Gap of an XYZ ferromagnet at its factorizing field on the checkerboard lattice

Spins ½ sit on the checkerboard lattice (each site has 4 axial bonds and 2 diagonal bonds). H sums a term h over the bonds: P + 2Q on axial bonds and (1/2)P + (1/2)Q on diagonal bonds, where P projects on 3|↑↑⟩ − 4|↓↓⟩ and Q on the singlet. Bound the least nonzero level Δ in the limit of large tori.

All bounds are rounded outwards (lower ones down, upper ones up). The percentage width comes from the printed bounds.

In Pauli matrices, h = 3/4 − (37/50)XX′ − (13/50)YY′ − (1/4)ZZ′ − (7/100)(Z + Z′) on axial bonds and h = 1/4 − (49/200)XX′ − (1/200)YY′ − (7/200)(Z + Z′) on diagonal bonds. The two uniform products of |↑⟩ ± (√3/2)|↓⟩ have zero energy, and overlap by 1/7 per site.

Upper bounds. Call one ground state's spin 0 and the orthogonal spin 1. Then h on axial bonds gives 01 the energy 37/25 and 11 the energy 1/25, with amplitude −13/25 for 01 ↔ 10 and −2√3/25 for 01 ↔ 11; h on diagonal bonds gives 01 the energy 49/100 and 11 the energy 1/50, with amplitude −1/100 for 01 ↔ 10 and −√3/25 for 01 ↔ 11. Waves of a few flips become orthogonal to both ground states on large tori. One flip spread evenly over all sites costs 4 × 24/25 + 2 × 12/25 = 24/5. The normalized uniform waves of one flip, two on axial bonds and two on diagonal bonds have the matrix [[24/5,−4√6/25,−2√3/25], [−4√6/25,543/50,−26√2/25], [−2√3/25,−26√2/25,321/25]], whose lowest level gives Δ ≤ 4.768. Bloch waves of all configurations within 1, 2 moves of one flip (8, 46 per cell, 0.05 s) give 4.768, 4.765, and 99.3% of the best one's weight is on single flips. Allowing up to 4 moves gains nothing in the first 4 digits.

Lower bounds come from H² ≥ γH. In H², products of disjoint bonds are ≥ 0, and adjacent ones obey {h,h′} ≥ −c(h + h′), with c set by the worse parity sector of three spins:
axial then axial, on ↓↑↑, ↑↓↑, ↑↑↓, ↓↓↓: h + h′ = [[34,−25,0,−12], [−25,50,−25,0], [0,−25,34,−12], [−12,0,−12,32]]/25, {h,h′} = [[450,−850,769,−492], [−850,1250,−850,600], [769,−850,450,−492], [−492,600,−492,512]]/625, c = 319/850
axial then diagonal, on ↓↑↑, ↑↓↑, ↑↑↓, ↓↓↓: h + h′ = [[118,−100,0,−24], [−100,125,−25,0], [0,−25,61,−48], [−24,0,−48,96]]/100, {h,h′} = [[900,−1075,913,−984], [−1075,1250,−850,900], [913,−850,450,−684], [−984,900,−684,1024]]/2500, c = 0.1379 ≤ 0.138
diagonal then diagonal, on ↑↑↑, ↓↓↑, ↓↑↓, ↑↓↓: h + h′ = [[36,−24,0,−24], [−24,57,−25,0], [0,−25,50,−25], [−24,0,−25,57]]/100, {h,h′} = [[648,−1032,1200,−1032], [−1032,1600,−1425,1201], [1200,−1425,1250,−1425], [−1032,1201,−1425,1600]]/10000, c = 7/100
Also h ≤ h² ≤ 2h on axial bonds and h² = (1/2)h on diagonal bonds. So the weakest bonds, the axial ones, are left with γ = 1 − 4 × 0.138 − 6 × 319/850 ≈ −1.8, which proves nothing.

Knabe's argument squares the star of bonds at each site, which counts each adjacent pair once and each h² twice. The star of 6 has gap ≥ 0.488. Then the weakest bonds, the axial ones, are left with γ = 0.488 + 0.488 − 2 ≈ −1.0, which proves nothing.
The triangles of bonds have gap ≥ 1.403 (a root of 1250x² − 6075x + 6063). Square each instead, correct the count of h², and pay c for the adjacent pairs left over. Then the weakest bonds, the axial ones, are left with γ = 2 × 1.403 − 2 − 2 × 0.138 − 4 × 319/850 ≈ −0.97, which proves nothing.

A semidefinite program instead splits H² − γH, sharing out its nearby products and each P and Q among clusters so that every cluster's operator is ≥ 0:
clusters added | shapes so far | unknown weights | Δ ≥ | seconds
three connected sites | 5 | 14 | 0.953 | 0.03
a site with its neighbours and all their mutual bonds | 6 | 44 | 2.75 | 0.2
loops of 3, 4 and 8 sites | 8 | 58 | 4.18 | 1
all connected sets of 4 | 23 | 198 | 4.18 | 1
all connected sets of 5 | 78 | 1101 | 4.727 | 5
Without the products of disjoint bonds, the last row would give 2.30.

So 4.727 ≤ Δ ≤ 4.765, a width of 0.80% of the upper bound.